Bottom of the lowest band, from local energies, in a one-dimensional lattice without a centre of inversion

A particle in the infinite continuum has H = −∇² + V, where

V = 2 C₁ + 1.5 C₂
C₁ = cos x
C₂ = sin 3x

Here x is the position times the lattice's wave number b, and energies are in units of ħ²b²/2m. Bound the least energy E₀, which is measured from V's mean.

Bounds are rounded outwards (lower ones down, upper ones up). Percentages come from the printed numbers.

Term by term V ≥ −(2×1 + 1.5×1) = −3.5, and subdividing the cell proves V ≥ v = −3.27. To improve on E₀ ≥ −3.27, write H = (∇ + ∇S)†·(∇ + ∇S) + ε, with S real and periodic. Here ε = V + ∇²S − |∇S|² is the local energy of exp(−S). The first term is nonnegative and annihilates exp(−S), so min ε ≤ E₀ ≤ max ε (Barta).

Build S from C₁ and C₂. Each symmetrized wave C below has −∇²C = tC, so its coefficient in ∇Cᵢ·∇Cⱼ is that in CᵢCⱼ times (tᵢ + tⱼ − t)/2.

wave | t | size at most
C₁ | 1 | 1
C₂ | 9 | 1
C₃ = cos 2x | 4 | 1
C₄ = sin 2x | 4 | 1
C₅ = sin 4x | 16 | 1
C₆ = cos 6x | 36 | 1

C₁² = 1/2 + (1/2) C₃, so |∇C₁|² = 1/2 − (1/2) C₃
C₁C₂ = (1/2) C₄ + (1/2) C₅, so ∇C₁·∇C₂ = (3/2) C₄ − (3/2) C₅
C₂² = 1/2 − (1/2) C₆, so |∇C₂|² = 9/2 + (9/2) C₆

For S = s₁C₁ + s₂C₂, ε has mean −0.5 s₁² − 4.5 s₂², and its terms include C₁ times 2 − s₁ and C₂ times 1.5 − 9 s₂.

The coefficients 2 and 1/6 would make ∇²S cancel V. Tuned for a term-by-term estimate, S = 0.17 C₂ gives
ε = −0.13005 + 2 C₁ − 0.03 C₂ − 0.13005 C₆.
The waves add up to at most 2.161 in size, so E₀ ≥ −2.30.

Tuned for the true minimum, S = 0.54 C₁ + 0.15 C₂ gives
ε = −0.24705 + 1.46 C₁ + 0.15 C₂ + 0.1458 C₃ − 0.243 C₄ + 0.243 C₅ − 0.10125 C₆.
At x = π, ε ≈ −1.66, and subdivision proves −1.67 ≤ ε ≤ 1.6 everywhere.

Since min ε is concave in S, it can be maximized numerically, and then proved by subdivision. The listed waves join S in order of their terms' sizes in the last ε above. The shortfall is measured from the upper end of −1.2322 ≤ E₀ ≤ −1.2321, which Ritz's method and a Schur complement give in 53 fully symmetric functions (the ground state is positive, so it has that symmetry).

waves in S | rounded coefficients of C₁, C₂ | E₀ ≥ | relative shortfall | time
C₁ and C₂ | 0.54, 0.15 | −1.66 | 35% | 15 ms
+ C₄, C₅ | 0.93, 0.087 | −1.39 | 13% | 25 ms
+ C₃, C₆ | 1.0, 0.08 | −1.325 | 7.5% | 36 ms
+ 6 more from the previous row's ε | 1.1, 0.06 | −1.256 | 1.9% | 55 ms
+ 12 more from the previous row's ε | 1.1, 0.05 | −1.253 | 1.7% | 87 ms

The dual of the first row minimizes the energy over densities subject only to the uncertainty relation ⟨−∇²⟩ ≥ (1/4) ⟨C₁⟩²/⟨1/2 − (1/2) C₃⟩ and those for other mixtures of C₁ and C₂. These means are uncertified:

mean of | relaxed density | ground state
C₁ | −0.77 | −0.76
C₂ | −0.38 | −0.21
−∇² | 0.46 | 0.60

Second-order perturbation theory gives −2²×(1/2)/1 − 1.5²×(1/2)/9 ≈ −2.125, which is provably too low, by about 72% of |E₀|.